Relaxation of a shock in a biased exclusion process with up to 2 particles a site

A particle hops from a site with a to a neighbour with b at rate u(a)v(b) times 2/3 to the right and 1/3 to the left, where u(1…2) = 1, 2 and v(0…1) = 3, 4. Detailed balance makes minus the generator similar to a symmetric H = Σhᵢ on the infinite chain. Bound Δ, the infimum of its positive spectrum over finite changes to the empty chain, the full chain and the kink that is empty on the left and full on the right.

All bounds are rounded outwards (lower ones down, upper ones up). The percentage width comes from the printed bounds, as does the percentage after “more than”, which is rounded up.

By occupations, minus the generator has these nonzero blocks on one bond:
01 10: [[1,−1], [−2,2]], eigenvalues 0, 3
02 11 20: [[6,−6,0], [−8,12,−4], [0,−12,12]]/3, characteristic polynomial x(3x² − 30x + 64), eigenvalues 0, (15 − √33)/3, (15 + √33)/3
12 21: [[8,−8], [−16,16]]/3, eigenvalues 0, 8
The largest eigenvalue of any block is at most 8. The slowest blocks on two bonds are
001 010 100: [[1,−1,0], [−2,3,−1], [0,−2,2]], characteristic polynomial x(x² − 6x + 7), eigenvalues 0, 3 − √2, 3 + √2
002 011 020 101 110 200: [[6,−6,0,0,0,0], [−8,15,−4,−3,0,0], [0,−12,18,0,−6,0], [0,−6,0,9,−3,0], [0,0,−8,−6,18,−4], [0,0,0,0,−12,12]]/3, characteristic polynomial x(3x⁵ − 78x⁴ + 749x³ − 3296x² + 6588x − 4704), eigenvalues 0, 1.62, 3.18, 4.49, 6.90, …
012 021 102 111 120 201 210: [[11,−8,−3,0,0,0,0], [−16,22,0,−6,0,0,0], [−6,0,12,−6,0,0,0], [0,−8,−8,24,−4,−4,0], [0,0,0,−12,20,0,−8], [0,0,0,−12,0,15,−3], [0,0,0,0,−16,−6,22]]/3, eigenvalues 0, 1.95, 4.08, 5.09, 7.59, …
022 112 121 202 211 220: [[6,−6,0,0,0,0], [−8,20,−8,−4,0,0], [0,−16,24,0,−8,0], [0,−12,0,18,−6,0], [0,0,−16,−8,28,−4], [0,0,0,0,−12,12]]/3, eigenvalues 0, 2.16, 3.92, 6.59, 8.87, …

Upper bounds. A lone particle or hole has the band w(1 − (2√2/3)cos k), with w = 3 or 8, so Δ ≤ 0.171573. A kink's sector has exactly one zero mode, so by min–max the second level of any truncation is at least Δ. The configurations …00122…, …001022…, …002122…, …0010022…, …0011122…, …0022122… give [[11,−3,−8,0,0,0], [−6,15,0,−3,−6,0], [−16,0,30,0,−6,−8], [0,−6,0,15,0,0], [0,−8,−8,0,35,0], [0,0,−16,0,0,30]]/3, whose lowest level is about 0.804 and whose second is at most 3.73. A droplet, a few particles in the empty chain or holes in the full one, has no zero mode, so its first level counts. It is taken up to translation, at k = 0. Keeping more and more configurations:
sector of | configurations kept | Δ ≤ | seconds, including any abandoned larger truncations
…0022… | 5, 19, 147 | 4.79, 2.23, 0.988 | 1
…00122… | 6, 22, 164 | 3.73, 2.11, 0.969 | 0.9
…00200… | 3, 5, 9, 15, 31 | 1.07, 0.623, 0.438, 0.381, 0.354 | 0.05
…002100… | 8, 19, 53, 134, 526 | 1.57, 0.953, 0.681, 0.588, 0.539 | 1
…22022… | 3, 5, 9, 15, 31 | 2.23, 1.35, 0.986, 0.896, 0.871 | 0.04
…220122… | 8, 19, 53, 134, 526 | 2.81, 1.80, 1.36, 1.25, 1.22 | 1

Lower bounds. Let εₘ be the least nonzero level of m consecutive terms with open ends. Terms more than 1 apart commute, so their products are ≥ 0, and ‖h‖ ≤ 8. Squaring the block and adding its translates, as Knabe did, then gives Δ ≥ (mεₘ − 8)/(m − 1), which no length below makes positive. More flexibly, a semidefinite program makes Σᵢⱼhᵢhⱼ/(m − |i − j|) − γΣhᵢ/m + Y⊗1 − 1⊗Y ≥ 0 on the block, where Y acts on the excited states of m − 1 terms, within each class of strings that they connect. Over all translates Y cancels and only distant products are missing, so H² ≥ γH and Δ ≥ γ.
m | largest matrix | εₘ ≥ | particles in it | unknowns in Y | γ | seconds
2 | 7 | 1.585 | 1 | 5 | 0.113 | 0.04
3 | 19 | 1 | 1 | 57 | 0.171572 | 0.07
4 | 51 | 0.7117 | 1 | – | not run | 0.02
5 | 141 | 0.5505 | 1 | – | not run | 0.06
6 | 393 | 0.4516 | 1 | – | not run | 0.5

What mattered at m = 3. Each version of that inequality is limited by a worst block state (uncertified), whose products at distance 0, 1, … add up to about the best γ, in units of its energy. With Y = 0 it has 33, 47, 20% of its energy on successive terms, whereas Y forces equal shares.
version | % of its energy in the leading parts of h, by particles n on the bond | products by distance | γ
Y = 0 | n = 3: 54, n = 2: 46 | 5.880, −6.261, 0.001 | none
no products beyond distance 1 | n = 1: 100 | 3.000, −2.828 | 0.171572
full | n = 1: 100 | 3.000, −2.828, ≈0 | 0.171572

So 0.171572 ≤ Δ ≤ 0.171573, a width of under 0.001% of the upper bound. No kink or droplet has a positive level more than 0.00059% below the lower of the lone particle's and hole's bands.